A one-dimensional mixture of four Bose gases with contact repulsion

Spinless particles fill an infinite line, with ħ = 1, total density 1 and pair potentials λc δ(x − x′). We bound the ground-state energy per particle, E, at λ = 0.05, 0.1, 1 and 10.

Species | Density | Mass | c with A | c with B | c with C | c with D
A (boson) | 0.1 | 1 | 4 | 1 | 2 | 2
B (boson) | 0.1 | 1 | 1 | 4 | 1 | 1
C (boson) | 0.7 | 1 | 2 | 1 | 3 | 3
D (boson) | 0.1 | 1 | 2 | 1 | 3 | 8

Bounds on E and e(γ) are rounded outwards (lower ones down, upper ones up). Gaps come from the printed numbers.

A Lieb–Liniger gas of density n, inverse mass μ and coupling g has the energy density μn³e(γ)/2, with γ = g/(μn). Here e rises from γ at weak coupling to π²/3, and is enclosed from its integral equation, at the unrounded γ. The lowest state of any symmetry is bosonic, so this is a lower bound for any set of species that share μ and g. Split H into such pieces, where the μ's of those that hold a species add to at most its 1/mass, and the g's of those that hold a pair to at most its λc. The pieces' energies add to a lower bound.

λ | Piece | n | μ | g | γ | e(γ) ≥ | Energy
0.05 | ABCD | 1 | 0.36 | 0.05 | 0.139 | 0.11816 | 0.021269
0.05 | ACD | 0.9 | 0.32 | 0.05 | 0.174 | 0.14485 | 0.016895
0.05 | CD | 0.8 | 0.318 | 0.05 | 0.197 | 0.16205 | 0.013192
0.05 | A | 0.1 | 0.32 | 0.1 | 3.13 | 1.3843 | 0.000221
0.05 | B | 0.1 | 0.64 | 0.15 | 2.34 | 1.1637 | 0.000372
0.05 | D | 0.1 | 0.002 | 0.25 | 1250 | 3.2793 | 0.000003
So E ≥ 0.05195.
0.1 | ABCD | 1 | 0.36 | 0.1 | 0.278 | 0.2206 | 0.03971
0.1 | ACD | 0.9 | 0.34 | 0.1 | 0.327 | 0.2543 | 0.03152
0.1 | CD | 0.8 | 0.299 | 0.1 | 0.418 | 0.3145 | 0.02407
0.1 | A | 0.1 | 0.3 | 0.2 | 6.67 | 2.003 | 0.00030
0.1 | B | 0.1 | 0.64 | 0.3 | 4.69 | 1.715 | 0.00055
0.1 | D | 0.1 | 0.001 | 0.5 | 5000 | 3.287 | 2×10⁻⁶
So E ≥ 0.0961.
1 | ABCD | 1 | 0.4 | 1 | 2.50 | 1.211 | 0.2422
1 | ACD | 0.9 | 0.34 | 1 | 3.27 | 1.420 | 0.1760
1 | CD | 0.8 | 0.259 | 1 | 4.83 | 1.739 | 0.1153
1 | A | 0.1 | 0.26 | 2 | 76.9 | 3.125 | 0.0004
1 | B | 0.1 | 0.6 | 3 | 50.0 | 3.042 | 0.0009
1 | D | 0.1 | 0.001 | 5 | 50000 | 3.288 | 2×10⁻⁶
So E ≥ 0.534.
10 | ABCD | 1 | 0.71 | 10 | 14.1 | 2.534 | 0.8996
10 | ACD | 0.9 | 0.287 | 10 | 38.7 | 2.975 | 0.3112
10 | A | 0.1 | 0.003 | 20 | 66700 | 3.288 | 5×10⁻⁶
10 | B | 0.1 | 0.29 | 30 | 1030 | 3.277 | 0.0005
10 | C | 0.7 | 0.003 | 10 | 4760 | 3.287 | 0.0017
10 | D | 0.1 | 0.003 | 60 | 200000 | 3.288 | 5×10⁻⁶
So E ≥ 1.213. Unused coupling: CD 10.

From above, a group of species shares one Lieb–Liniger wavefunction, with μ averaged over its particles and g over its pairs. Groups that overlap are independent, and add the mean field λc n n′ for each two of their species.

λ | Group | n | μ | g | γ | e(γ) ≤ | Energy
0.05 | ACD | 0.9 | 1 | 233/1620 | 0.160 | 0.13436 | 0.048974
0.05 | B | 0.1 | 1 | 0.2 | 2.00 | 1.0504 | 0.000525
Mean field adds 0.004500, so E ≤ 0.05400.
0.1 | ACD | 0.9 | 1 | 233/810 | 0.320 | 0.2496 | 0.09098
0.1 | B | 0.1 | 1 | 0.4 | 4.00 | 1.585 | 0.00079
Mean field adds 0.00900, so E ≤ 0.1008.
1 | ACD | 0.9 | 1 | 233/81 | 3.20 | 1.403 | 0.5114
1 | B | 0.1 | 1 | 4 | 40.0 | 2.985 | 0.0015
Mean field adds 0.0900, so E ≤ 0.603.
10 | ABCD | 1 | 1 | 25.5 | 25.5 | 2.832 | 1.4160
So E ≤ 1.416.

Method | λ = 0.05 | λ = 0.1 | λ = 1 | λ = 10
E ≥, pieces of one species (0.04 s per λ) | 0.03188 | 0.0577 | 0.286 | 0.520
E ≥, pieces of up to two species (0.1 s) | 0.04248 | 0.0776 | 0.402 | 0.772
E ≥, pieces of up to three species (0.2 s) | 0.05183 | 0.0958 | 0.527 | 1.072
E ≥, pieces of up to four species (0.2 s) | 0.05195 | 0.0961 | 0.534 | 1.213
E ≤, all independent | 0.05489 | 0.1038 | 0.747 | 5.121
E ≤, one group | 0.05462 | 0.1023 | 0.614 | 1.416
E ≤, all apart | 0.07400 | 0.1363 | 0.731 | 1.468
E ≤, best grouping | 0.05400 | 0.1008 | 0.603 | 1.416
best gap/upper bound | 3.8% | 4.7% | 11% | 14%